Random isotopes in a harmonic diamond lattice: the zero-point energy

Atoms of mass 1 on an infinite diamond lattice move in three dimensions. A spring along the unit vector d costs ½K(d·(x_i − x_j))², with K = 2 to first neighbours (2 springs per atom) and K = 1 to second neighbours (6 springs per atom). Independently, with probability 3/4, each atom has its mass multiplied by 2.
Bound the quantum ground-state energy per atom, e, with ħ = 1.

Bounds and ranges, including those in percent, are rounded outwards (lower ends down, upper ends up). Gaps and other percentages come from the printed bounds.

Let ξ = 1 or 1/2 be the factor on an atom's inverse mass, so that ξ_k = ⟨ξᵏ⟩ = 5/8, 7/16, 11/32, 19/64. With D the force-constant matrix in mass-weighted coordinates, e = ½ tr √D per atom. This is 3.73937 to 3.74001 if every ξ = 1, and 2.64413 to 2.64459 if every ξ = 1/2. It is jointly concave in the ξ's and, as a trace norm, jointly convex in their square roots. By Jensen's inequality, the uniform crystal with ξ = 5/8 gives e ≤ 2.9568, and that with ξ = 0.6089 ≤ ⟨√ξ⟩² gives e ≥ 2.9179. The latter is also the energy of two pure domains, up to rounding.

At most μ₀ = 3 modes per atom can have ω > 0. The moments μ_k = tr Dᵏ per atom are sums over closed walks on the atoms. Staying has the matrix weight Σ K ddᵀ/m, and stepping along a spring −K ddᵀ/m. Using one atom j times brings a factor ξ_j:
μ₁ = 20ξ₁ = 25/2
μ₂ = (400/3)ξ₂ + 28ξ₁² = 3325/48
μ₃ = (8000/9)ξ₃ + 560ξ₁ξ₂ − 26ξ₁³ = 1042175/2304
μ₄ = (160000/27)ξ₄ + (44800/9)ξ₁ξ₃ + (23084/9)ξ₂² − (968/3)ξ₁²ξ₂ + (155/3)ξ₁⁴ ≈ 3272.380

Now 2e sums ω over the modes, and μ_k sums ω²ᵏ. By Hölder's inequality, e ≤ ½√(μ₀μ₁) ≤ 3.0619 and e ≥ ½√(μ₁³/μ₂) ≥ 2.6549. Polynomials that are nonnegative for ω ≥ 0 and have no odd power beyond ω, summed over the modes, do better:
(ω − 1.5)²(ω − 2.5)²(ω² + 8ω + 19.75) = ω⁶ − 20.75ω⁴ + 238.1875ω² − 480ω + 277.734375 ≥ 0, so 960e ≤ 277.734375μ₀ + 238.1875μ₁ − 20.75μ₂ + μ₃, or e ≤ 2.9433.
ω(ω − 2)²(ω − 3)²(31ω³ + 310ω² + 1111ω + 1500) = 31ω⁸ − 842ω⁶ + 8623ω⁴ − 50004ω² + 54000ω ≥ 0, so 108000e ≥ 50004μ₁ − 8623μ₂ + 842μ₃ − 31μ₄, or e ≥ 2.8439.

Such polynomials with n double roots need the moments up to μ_2n, and the best roots are Gauss nodes. The moments are exact, from an expansion in the fluctuations of ξ with the listed number of terms.
n | μ_2n/μ_(2n−1) | terms | e ≥ | e ≤ | gap/upper bound | seconds from n − 1 to n
2 | 7.23 | 13456 | 2.856 | 2.941 | 2.9% | 0.03
3 | 8.08 | 208036 | 2.8982 | 2.9248 | 0.91% | 0.7
4 | 8.52 | 2967348 | 2.9115 | 2.9219 | 0.36% | 12
The moments haven't caught up with the lower bound from uniform crystals, and 2.9179 ≤ e ≤ 2.9219.

The random mixture lies at most 0.14% above two pure domains. At other probabilities, with n = 3 or the domains for the lower bound:
probability | μ₁ | μ₂ | e ≥ | e ≤ | excess over domains
0.1 | 19 | 44581/300 | 3.6298 (domains) | 3.6354 | at most 0.16%
0.25 | 17.5 | 6229/48 | 3.4655 (domains) | 3.4723 | at most 0.20%
0.5 | 15 | 1189/12 | 3.1917 (domains) | 3.1994 | at most 0.24%
0.9 | 11 | 15541/300 | 2.7536 (domains) | 2.7592 | at most 0.21%